Quantum bond vibrations in a C₁₇H₁₃⁻ skeleton with one six-membered ring, one seven-membered ring and one eight-membered ring

In a Su–Schrieffer–Heeger model without Coulomb terms, 18 π electrons in all, each of spin ½, move on 17 carbon atoms, bonded along 1–2–3–4–5–6–7–8–1, 4–13–12–11–10–9–5, 9–17–16–15–14–10. The one-electron matrix h has −t on each of the 19 bonds, and each t is the coordinate of its own untruncated oscillator, with the potential (t − 1)²/κ and the quantum ω. In units of an unstrained bond's hopping, κ = 0.5 and ω = 0.05. Enclose the ground energy E, counted from the free oscillators' zero-point energy.

Bounds are rounded outwards (lower ones down, upper ones up), and both terms of a bond's energy are rounded so as to lower it. The tables' gaps come from the printed numbers.

At t = 1, det(x + h) = x(x² − 2)(x¹⁴ − 17x¹² + 112x¹⁰ − 364x⁸ − 2x⁷ + 613x⁶ + 12x⁵ − 510x⁴ − 22x³ + 176x² + 12x − 12). The occupied Hückel levels are −2.405, −1.992, −1.690, −1.529, −1.414, −1.088, −0.916, −0.253, 0, which before rounding give −22.573. A Lewis structure that doubles 1–8, 3–4, 5–9, 6–7, 10–11, 12–13, 14–15, 16–17, at t = 1.5, gives E ≤ −8·2.5 = −20.

At any geometry the electrons' energy is at least −tr|X| + μ, with X = h − μ, and tr|X| ≤ tr(A + XA⁻¹X)/2 for every matrix A > 0. That is quadratic in the t's, so H lies above a set of softened harmonic oscillators. For μ = 0 and a diagonal A, each atom adds −A/2. A bond gains −ct², with c the mean of 1/A on its two atoms, and its ground energy is −c/(1 − κc) + (ω/2)(√(1 − κc) − 1).
A = 2, as in McClelland's bound, gives E ≥ −17·1 − 19(0.6667 + 0.0034) = −29.7319. Better, take A = 1.9 on the 13 atoms with two bonds and 2.3 on the four atoms with three bonds:
ten bonds of type 2–2: c = 10/19, 1 − κc = 14/19, energy −0.7143 − 0.0036
six bonds of type 2–3: c = 210/437, 1 − κc = 332/437, energy −0.6326 − 0.0033
three bonds of type 3–3: c = 10/23, 1 − κc = 18/23, energy −0.5556 − 0.0029
So E ≥ −(13·1.9 + 4·2.3)/2 − 10·0.7179 − 6·0.6359 − 3·0.5585 = −29.6199.

From above, relaxing the bonds to t = 1 + κp, with p the bond order, moves the levels to −3.07, −2.59, −2.23, −1.99, −1.85, −1.41, −1.22, −0.34, −0.04, at an elastic cost of 3.452. From the unrounded levels, that determinant gives E ≤ −26.011, and mixing in states with one phonon and one electron–hole pair gives E ≤ −26.039 (40 ms). The unrounded levels' HOMO–LUMO gap goes from 0.358 to 0.573. The tables give upper minus lower bound relative to the upper bound's gain over Hückel, here 3.466. The choice A = |X|, with μ at the Fermi level, makes the inequality exact at one geometry. At the relaxed one its diagonal is 1.64, 1.70, 1.60, 1.97, 1.90, 1.65, 1.66, 1.68, 1.99, 2.02, 1.61, 1.73, 1.62, 1.71, 1.75, 1.75, 1.71. The first two rows are worked above, and each later bound is a separate certificate with a full matrix A.
A | E ≥ | gap
a number | −29.7319 | 107%
by number of bonds | −29.6199 | 103%
|X| with every t ≈ 1.30 | −26.485 | 13%
|X| at the relaxed geometry | −26.152 | 3.3%
optimized (40 ms) | −26.147 | 3.1%

At the relaxed geometry the comparison potential touches the true one and is convex, so for classical nuclei that geometry is the global minimum (to 10⁻⁶ in energy). The optimized A leaves frequencies of 0.48 to 0.88 times ω. Against the determinant it loses 0.136, 3.0% of that in the potential's minimum and 97.0% in zero-point energy, while the phonon admixture gains 0.028. Uncertified:
bonds | Hückel p | relaxed t | mean t in the lower bound
1–2 | 0.65 | 1.33 | 1.32
1–8 | 0.58 | 1.28 | 1.29
2–3 | 0.62 | 1.31 | 1.31
3–4 | 0.57 | 1.28 | 1.28
4–5 | 0.34 | 1.15 | 1.16
4–13 | 0.65 | 1.34 | 1.33
5–6 | 0.66 | 1.35 | 1.34
5–9 | 0.49 | 1.24 | 1.23
6–7 | 0.56 | 1.27 | 1.28
7–8 | 0.67 | 1.35 | 1.34
9–10 | 0.51 | 1.26 | 1.26
9–17, 10–14 | 0.58 | 1.29 | 1.29
10–11 | 0.51 | 1.24 | 1.24
11–12 | 0.71 | 1.37 | 1.36
12–13 | 0.59 | 1.28 | 1.28
14–15, 16–17 | 0.70 | 1.35 | 1.35
15–16 | 0.62 | 1.30 | 1.30

one change | range of relaxed t | E ≥, relaxed A | E ≥, optimized A | E ≤ | gap
ω = 0.03 | as above | −26.096 | −26.094 | −26.028 | 1.9%
ω = 0.3 | as above | −26.851 | −26.741 | −26.156 | 16%
ω = 0.5 | as above | −27.411 | −27.163 | −26.230 | 26%
ω = 1 | as above | −28.810 | −28.113 | −26.373 | 46%
κ = 0.1 | 1.03 to 1.07 | −23.291 | −23.290 | −23.265 | 3.6%
κ = 0.2 | 1.06 to 1.14 | −24.006 | −24.005 | −23.958 | 3.4%
κ = 0.3 | 1.09 to 1.22 | −24.721 | −24.720 | −24.651 | 3.3%
κ = 1.2 | 1.29 to 1.94 | unstable | −31.208 | −30.923 | 3.4%
κ = 1.5 | 1.34 to 2.22 | unstable | −33.449 | −33.034 | 4.0%